One electron on the bare nuclei of C₂H₇PS (SMILES PCCS)

The 11 nuclei of C₂H₇PS are fixed by this idealized Z-matrix, in bohr and degrees:
P1
C2 P1 3.5
C3 C2 2.9 P1 112
S4 C3 3.45 C2 111 P1 180
H5 P1 2.65 C2 97 C3 170
H6 P1 2.65 C2 97 C3 75
H7 C2 2.05 P1 108 H5 50
H8 C2 2.05 P1 108 H5 −70
H9 C3 2.05 C2 111 P1 −60
H10 C3 2.05 C2 111 P1 60
H11 S4 2.55 C3 97 C2 65
One nonrelativistic electron in ℝ³ has H = −½Δ − Σ Zᵢ/rᵢ in atomic units. We enclose the deepest levels of this ion, C₂H₇PS⁴⁹⁺.

Bounds are rounded outwards (lower ones down, upper ones up). Percentages come from the printed numbers.

Near a nucleus Z, the other 10 attract by Φ + U₁ + U₂ + …, where the multipole Uₗ has the angular mean square (Mₗrˡ)²/(2l+1), so M₁ is the field. Its 1s level should be near e = −Z²/2 − Φ. Distances are shown rounded, but all sums use them unrounded.
P1: Φ = 6/3.5 + 6/5.32 + 16/8.45 + 2×1/2.65 + 2×1/4.57 + 2×1/5.70 + 1/8.78 ≈ 6.393, so e ≈ −118.893. The fields, 0.49 from C2, 0.22 from S4, 0.21 from C3, 0.14 from H5 and 6 more, combine to M₁ = 1.01; M₂ = 0.165 and M₃ = 0.062.
S4: Φ = 15/8.45 + 6/5.24 + 6/3.45 + 1/9.86 + 1/8.95 + 2×1/5.57 + 2×1/4.52 + 1/2.55 ≈ 6.064, so e ≈ −134.064. The fields, 0.50 from C3, 0.22 from C2, 0.21 from P1, 0.15 from H11 and 6 more, combine to M₁ = 1.07; M₂ = 0.193 and M₃ = 0.058.

Cutting space into disjoint balls and their exterior, with Neumann conditions, lowers every level. For a nucleus alone in a ball of radius d, the slopes of hydrogen's regular s and p solutions at Zd give floors, in units of Z²: S (d = 1) has its first two levels above −0.501×256 and −0.126×256; P (d = 1) has its first two levels above −0.501×225 and −0.126×225; C (d = 0.7) has no level under −0.522×36; H (d = 0.6) has no level under −2.557. In S4's ball the others attract by at most Σ Z/(distance − 1) ≈ 15/7.45 + 6/4.24 + 6/2.45 + 1/8.86 + 1/7.95 + 2×1/4.57 + 2×1/3.52 + 1/1.55, which rounds up to 7.8. The exterior's potential is harmonic, so it is lowest on some ball's surface. For each ball, here are that attraction, the floors under its first two levels, and the floor under the potential on its surface.
ball | others | first | second | surface
P1 | 8.3 | −121.1 | −36.7 | −23.3
C2 | 14.4 | −33.2 | – | −23.0
C3 | 14.5 | −33.3 | – | −23.1
S4 | 7.8 | −136.1 | −40.1 | −23.8
H7 (the worst H) | 14.4 | −17.0 | – | −16.1
So at most 2 levels lie under ρ = −40.1, set by S4's second level, and the ground energy is at least −136.1, against −1250 for the united atom. The balls tried give no ρ a full hartree above the 1s levels of C, so those aren't enclosed.

With that count, Temple's lower bound lies about σ²/(−40.1 − e) under the energy of a trial function with variance σ². A plain 1s has σ² ≈ M₁²/Z² + 9M₂²/2Z⁴ + 45M₃²/Z⁶. The factor 1 + Σ Uₗ(1/(lZ²) + r/((l+1)Z)), over l ≤ L, cancels those multipoles and gains about 9M₁²/4Z⁴ + 15M₂²/2Z⁶ + 525M₃²/8Z⁸.
P1: σ² ≈ 1.01²/225 + 0.165²/11250 + 0.062²/253125 ≈ 0.0045, and with every remainder bounded it is at most 0.0046, costing 0.0046/78.8 = 5.8×10⁻⁵. Polarizing gains 4.5×10⁻⁵ + 1.8×10⁻⁸ + 9.8×10⁻¹¹, and leaves σ² ≤ 2.7×10⁻⁶, 3.2×10⁻⁸, 1.5×10⁻⁸ for L = 1, 2, 3.
S4: σ² ≈ 1.07²/256 + 0.193²/14564 + 0.058²/372827 ≈ 0.0045, and with every remainder bounded it is at most 0.0045, costing 0.0045/94.0 = 4.8×10⁻⁵. Polarizing gains 3.9×10⁻⁵ + 1.7×10⁻⁸ + 5.1×10⁻¹¹, and leaves σ² ≤ 2.8×10⁻⁶, 2.1×10⁻⁸, 1.2×10⁻⁸ for L = 1, 2, 3.

Lehmann's method treats the 2 functions together: if (H−λ)(H−ρ) is negative on the span of m of them, m levels lie between λ and ρ. Terms between sites are bounded by Cauchy–Schwarz. This and Ritz's upper bounds take 0.2 s of interval arithmetic. The table has each level's enclosure without polarization, its widths before rounding as L grows, and the best enclosure.
level | near | L=0 | widths at L=1, 2, 3 | best | width/Φ
1 | S4 | [−134.064136, −134.064087] | 3×10⁻⁸, 2×10⁻¹⁰, 1×10⁻¹⁰ | [−134.064127051, −134.064127050] | 2×10⁻⁸%
2 | P1 | [−118.892726, −118.892667] | 3×10⁻⁸, 4×10⁻¹⁰, 2×10⁻¹⁰ | [−118.892712776, −118.892712775] | 2×10⁻⁸%

To more digits P1's e is in [−118.8926674, −118.8926673], so level 2 lies between 4.53×10⁻⁵ and 4.55×10⁻⁵ below it. The balls' −136.1 was 1.5% too low.